A Landau-level droplet of six bosons at L = 22 with Coulomb repulsion: bounds from smaller clusters

Six bosons in the plane are restricted to one Landau level, with orbitals of angular momentum 0, 1, 2, … and total angular momentum L = 22, which leaves 391 states. A pair of relative angular momentum m (even) has the energy V_m = (2m − 1)!!/(2m)!!, which is 1/r in the lowest level, scaled. Bound the least interaction energy E.

Bounds are rounded outwards (lower ones down, upper ones up), the certificate's constant down, and the first term of each S(x) up. Gaps come from the printed numbers.

The energy is Σ V_m n_m, where n_m ≥ 0 is the mean number of pairs with that m, so conditions on the n_m bound it from below. The m of the 15 pairs sum to 6/2 times the part of L that isn't in the centre of mass, so Σ m n_m ≤ 6·22/2 = 66, a mean m ≤ 22/5. The optimum, on the convex hull of V_m, is n₄ = 12 and n₆ = 3, with V₄ = 35/128 and V₆ = 231/1024, so E ≥ 12·(35/128) + 3·(231/1024) → 3.95.

The guiding-centre structure factor at wave number √x is a mean square. Averaged over directions, that says S(x) = 3 exp(x/2) + Σ n_m L_m(x) ≥ 0, with Laguerre's L_m. With the first term rounded up, that optimum has S(0.8) ≈ 4.48 + 12·(−0.604) + 3·(−0.467) ≈ −4.2. Imposing it at 19 points up to x = 5 gives 4.44, at n₂ ≈ 7.24, n₄ ≈ 2.65 and n₈ ≈ 5.12 (rounded afterwards). The rounded certificate is V_m ≥ 0.4724 − 0.032 m + 0.12 L_m(0.8) for m = 0, 2, …, 22, so E ≥ 15·0.4724 − 0.032·66 − 0.12·4.48 ≥ 4.43. The unrounded certificate, which isn't printed, proves the stronger 4.44.

Clusters give another bound. Let e_k(M) be the least energy of k particles with angular momentum M. Any k of the six have the same energy per pair as the whole, and a mean internal M ≤ 22(k − 1)/5, so the lower convex hull of e_k over all M ≤ 22 bounds that energy. Only M near the mean are listed, but the hull also takes in the others, bounded by diagonalization or by the hull for k − 1.
k = 3, mean M ≤ 44/5: for M = 4 to 13, e₃ ≥ 1.5937, 1.5395, 0.9897, 0.9897, 0.9259, 0.8102, 0.8102, 0.7854, 0.6984, 0.6984. The hull rests on M = 6 and 9, so E ≥ (15/3)·[(1/15)·0.9897 + (14/15)·0.8102] ≥ 4.11.
k = 4, mean M ≤ 66/5: for M = 9 to 18, e₄ ≥ 2.4446, 2.3707, 2.3125, 1.8092, 1.8092, 1.7522, 1.672, 1.569, 1.569, 1.5241. The hull rests on M = 12 and 16, so E ≥ (15/6)·[(7/10)·1.8092 + (3/10)·1.569] ≥ 4.34.
k = 5, mean M ≤ 88/5: for M = 13 to 22, e₅ ≥ 4.0299, 3.8939, 3.4908, 3.4728, 3.4164, 3.3452, 3.2743, 2.8069, 2.8069, 2.7548. The hull rests on M = 15 and 20, so E ≥ (15/10)·[(12/25)·3.4908 + (13/25)·2.8069] ≥ 4.70.

From above, the best single configuration, in the orbitals 0² 4³ 10¹ (exponents are occupations), has n₀, n₂, …, n₁₄ ≈ 2.94, 5.63, 2.55, 1.38, 1.09, 0.56, 0.49, 0.37 and, from all its unrounded n_m, E ≤ 6.51. Diagonalization gives 1.21, 5.95, 3.08, 1.86, 0.96, 0.83, 0.57, 0.39 and E ≤ 5.22.
bound | largest matrix | E ≥ | gap/5.22 | time
pairs | 1 | 3.95 | 24% | –
pairs and S(x) | 1 | 4.44 | 15% | 3 ms
k = 3 | 21 | 4.11 | 21% | 10 ms
k = 4 | 120 | 4.34 | 17% | 30 ms
k = 5 | 255 | 4.70 | 10% | 70 ms

For L = 19 to 24, the best of these methods, rerun at each L, put E in [5.21, 5.73], [5.03, 5.28], [4.86, 5.27], [4.70, 5.22], [4.53, 5.08], [4.37, 4.70].